An atom without the Pauli principle: 23 bosons around a charge 23

In atomic units and in the continuum, 23 bosons of unit mass around a fixed charge 23 have H = Σ (pᵢ²/2 − 23/rᵢ) + Σ 1/rᵢⱼ, with 253 pairs. Bound the lowest energy E.

Final and intermediate bounds are rounded outwards (lower ones down, upper ones up). Gaps and percentages come from the printed numbers.

1. No repulsion. All 23 can be in 1s, so E ≥ −23·23²/2 = −12167/2 ≥ −6084.

2. Pair projections. Let Pᵢ project particle i on e^(−23r), outside which its energy is at least −529/8. Two particles in e^(−23r) have ⟨r₁₂⟩ = 35/368, so by Cauchy–Schwarz 1/rᵢⱼ ≥ (368/35)PᵢPⱼ. With n = Σ Pᵢ,
H ≥ −12167/8 − 1587n/8 + (184/35)n(n − 1).
Raising n lowers this while n < 2415/128, so the worst n is 19: E ≥ −12167/8 − 30153/8 + 62928/35 = −122222/35 ≥ −3493.

3. Onsager's inequality with a fitted potential. The kernel (1 − e^(−μr))/r < 1/r is positive definite, and completing its square about a potential u(r)/r with u(0) = 0 gives Σ 1/rᵢⱼ ≥ Σ u(rᵢ)/rᵢ − ½∫(u′² + u″²/μ²)dr − 23μ/2. Choose a positive orbital φ with the cusp 23, and read off the Φ = u/r that makes it the ground state of p²/2 − 23/r + Φ. The rows are at and near φ's optimized power.
For φ = y·e^(−13r) with y = 1/(1 + 10r), the level is −84.5 and Φ = 230y + 100y². Then u′ = 130y² + 200y³, u″ = −10(260y³ + 600y⁴) and dr = −dy/(10y²), so
∫u′² = (130²/3 + 130·100 + 0.8·100²)/10 ≤ 2664, ∫u″² = 10·(0.8·130² + 4·130·100 + 36·100²/7) ≤ 1170000,
and μ = 50 gives E ≥ −23·84.5 − 2664/2 − 1170000/(2·50²) − 575 ≥ −4085.
For φ = y^2.2·e^(−8.48r) with y = 1/(1 + 6.6r), the level is −35.9552 and Φ = 218.9616y + 153.3312y². Then u′ = 65.6304y² + 306.6624y³, u″ = −6.6(131.2608y³ + 919.9872y⁴) and dr = −dy/(6.6y²), so
∫u′² = (65.6304²/3 + 65.6304·153.3312 + 0.8·153.3312²)/6.6 ≤ 4593, ∫u″² = 6.6·(0.8·65.6304² + 4·65.6304·153.3312 + 36·153.3312²/7) ≤ 1087000,
and μ = 50 gives E ≥ −23·35.9552 − 4593/2 − 1087000/(2·50²) − 575 ≥ −3916.

4. A trial state. All 23 in e^(−ζr), where ⟨1/r₁₂⟩ = 5ζ/8, have ⟨H⟩ = 23ζ²/2 − 529ζ + 1265ζ/8. At ζ = 129/8, E ≤ −23·(129/8)²/2 ≤ −2990.

Result: −3493 ≤ E ≤ −2990. Relative to the trial energy's rise above step 1, 3094, the gaps are 16.3% (pair projections) and 29.9% (Onsager, fitted orbital). The best product state has −3074 (uncertified), 419 above the lower bound and 84 below the upper. For the power 2.2, the terms in μ come to about 792, or 85.5% of that bound's gap of 926.

Second case. 23 bosons of unit mass around a fixed charge 29 have H = Σ (pᵢ²/2 − 29/rᵢ) + Σ 1/rᵢⱼ, with 253 pairs.

1. No repulsion. All 23 can be in 1s, so E ≥ −23·29²/2 = −19343/2 ≥ −9672.

2. Pair projections. Let Pᵢ project particle i on e^(−29r), outside which its energy is at least −841/8. Two particles in e^(−29r) have ⟨r₁₂⟩ = 35/464, so by Cauchy–Schwarz 1/rᵢⱼ ≥ (464/35)PᵢPⱼ. With n = Σ Pᵢ,
H ≥ −19343/8 − 2523n/8 + (232/35)n(n − 1).
Raising n lowers this while n < 3045/128, so the worst n is 23: E ≥ −19343/8 − 58029/8 + 117392/35 = −442221/70 ≥ −6318.

3. Onsager's inequality with a fitted potential. The kernel (1 − e^(−μr))/r < 1/r is positive definite, and completing its square about a potential u(r)/r with u(0) = 0 gives Σ 1/rᵢⱼ ≥ Σ u(rᵢ)/rᵢ − ½∫(u′² + u″²/μ²)dr − 23μ/2.
For φ = y^0.7·e^(−18.5r) with y = 1/(1 + 15r), the level is −171.125 and Φ = 351.75y + 133.875y². Then u′ = 217.875y² + 267.75y³, u″ = −15(435.75y³ + 803.25y⁴) and dr = −dy/(15y²), so
∫u′² = (217.875²/3 + 217.875·133.875 + 0.8·133.875²)/15 ≤ 3956, ∫u″² = 15·(0.8·217.875² + 4·217.875·133.875 + 36·133.875²/7) ≤ 3703000,
and μ = 70 gives E ≥ −23·171.125 − 3956/2 − 3703000/(2·70²) − 805 ≥ −7097.
For φ = y^1.3·e^(−16r) with y = 1/(1 + 10r), the level is −128 and Φ = 338y + 149.5y². Then u′ = 188.5y² + 299y³, u″ = −10(377y³ + 897y⁴) and dr = −dy/(10y²), so
∫u′² = (188.5²/3 + 188.5·149.5 + 0.8·149.5²)/10 ≤ 5791, ∫u″² = 10·(0.8·188.5² + 4·188.5·149.5 + 36·149.5²/7) ≤ 2561000,
and μ = 60 gives E ≥ −23·128 − 5791/2 − 2561000/(2·60²) − 690 ≥ −6886.
For φ = y³·e^(−8r) with y = 1/(1 + 7r), the level is −32 and Φ = 315y + 294y². Then u′ = 21y² + 588y³, u″ = −7(42y³ + 1764y⁴) and dr = −dy/(7y²), so
∫u′² = (21²/3 + 21·294 + 0.8·294²)/7 ≤ 10790, ∫u″² = 7·(0.8·21² + 4·21·294 + 36·294²/7) ≤ 3288000,
and μ = 70 gives E ≥ −23·32 − 10790/2 − 3288000/(2·70²) − 805 ≥ −7272.

4. A trial state. All 23 in e^(−ζr), where ⟨1/r₁₂⟩ = 5ζ/8, have ⟨H⟩ = 23ζ²/2 − 667ζ + 1265ζ/8. At ζ = 177/8, E ≤ −23·(177/8)²/2 ≤ −5629.

Result: −6318 ≤ E ≤ −5629. Relative to the trial energy's rise above step 1, 4043, the gaps are 17.0% (pair projections) and 31.1% (Onsager, fitted orbital). The best product state has −5711 (uncertified). For the power 1.3, the terms in μ come to about 1046, or 83.2% of that bound's gap of 1257.